Quantum Max Cut on a polyhedron of 10 triangles and 1 hexagon

On 9 qubits, hᵢⱼ = (1 − SWAPᵢⱼ)/2 projects on a singlet. Bound the top eigenvalue λ of Σ hᵢⱼ over the 18 edges 1–2, 1–6, 1–7, 2–3, 2–7, 2–8, 3–4, 3–8, 4–5, 4–8, 4–9, 5–6, 5–9, 6–7, 6–9, 7–8, 7–9, 8–9.

Bounds are rounded outwards (lower ones down, upper ones up). Percentages come from the printed bounds, and the share of λ that the matching achieves is rounded down.

Any state's score bounds λ from below. A maximum cut, {1,3,5,8,9} | {2,4,6,7}, misses 2–7, 3–8, 5–9, 6–7, 8–9, and scores 13/2 as a product state. Singlets on the matching 1–2, 3–8, 4–9, 5–6 leave 1/4 on the other edges, and score 4 + 14/4 = 7.5.

From above, a star of d edges has Σh ≤ (d+1)/2, so the positive parts of 2⟨h⟩ − 1 form a fractional matching. Its dual, yᵢ + yⱼ ≥ 1 with y = 1/2 on every vertex, gives λ ≤ (18 + 4.5)/2 = 11.25.

Squares of Hermitian operators are nonnegative, and expand by h² = h and {hᵢⱼ, hᵢₖ} = (hᵢⱼ + hᵢₖ − hⱼₖ)/2. Images are under the 6 symmetries generated by (1 3)(4 6)(7 8) and (1 3 5)(2 4 6)(7 8 9).
  (9 − 4(h₁₂ + h₂₃ + h₂₇ + h₂₈))² = 81 − 32(h₁₂ + h₂₃ + h₂₇ + h₂₈) − 8(h₁₃ + h₁₇ + h₁₈ + h₃₇ + h₃₈ + h₇₈), weight 3, 3 images
  (3 − 2(h₁₂ + h₁₇ + h₂₇))² = 9 − 6(h₁₂ + h₁₇ + h₂₇), weight 8, 6 images
  (3 − 2(h₇₈ + h₇₉ + h₈₉))² = 9 − 6(h₇₈ + h₇₉ + h₈₉), weight 20
The weighted sum is ≥ 0, with constant 3×3×81 + 6×8×9 + 20×9 = 1341. Dropping non-edges, each coefficient of −h should reach 144:
  1–2, 1–6, 2–3, 3–4, 4–5, 5–6: 3×32 + 8×6 = 144
  1–7, 3–8, 5–9: 2×3×8 + 2×8×6 = 144
  2–7, 2–8, 4–8, 4–9, 6–7, 6–9: 3×32 + 8×6 = 144
  7–8, 7–9, 8–9: 3×8 + 20×6 = 144
So λ ≤ 1341/144 = 9.3125.

Diagonalization certifies 8.57709 ≤ λ ≤ 8.57710. Measured from the lower end, the stars are 31% off and these squares 8.6%. At level k of a hierarchy, a semidefinite program finds the best sum of squares of degree-k polynomials in Paulis or swaps:
  Pauli level 1 (9 moments): λ ≤ 11.1769, 30% off
  swap level 1 (81 moments): λ ≤ 8.9128, 3.9% off
  Pauli level 2 (81 moments): λ ≤ 8.8055, 2.7% off
  swap level 1 plus products of two edges (308 moments, 0.6 s): λ ≤ 8.57710, <0.001% off

Uncertified ⟨h⟩ at swap level 1 (in brackets, one of several top eigenstates, symmetrized), for one edge of each symmetry class: 0.62 (0.62) on 1–2, 0.41 (0.26) on 1–7, 0.41 (0.44) on 2–7, 0.50 (0.47) on 7–8. The relaxation puts 12.255 on the 36 pairs within {1…9}, where a total spin ≥ 1/2 allows (9 − 1)(9 + 3)/8 = 12. That constraint alone gives 8.8214, closing 27% of the gap.

Total spin 9/2 scores 0. For each lower total spin S, the top eigenvalue, and its bound from swap level 1 with ⟨hS²⟩ = S(S+1)⟨h⟩ imposed:
  S = 7/2, irrep [8,1], dimension 9 − 1 = 8: x/2 ≈ 3.257, where x³ − 13x² + 51x − 57 = 0; bound 3.365
  S = 5/2, irrep [7,2], dimension 36 − 9 = 27: 5.759; bound 5.959
  S = 3/2, irrep [6,3], dimension 84 − 36 = 48: 7.535; bound 7.782
  S = 1/2, irrep [5,4], dimension 126 − 84 = 42: 8.577; bound 8.821
Only S = 1/2 has a bound reaching λ.

By the printed squares alone, the matching achieves 7.5/9.3125 ≥ 80.5% of λ.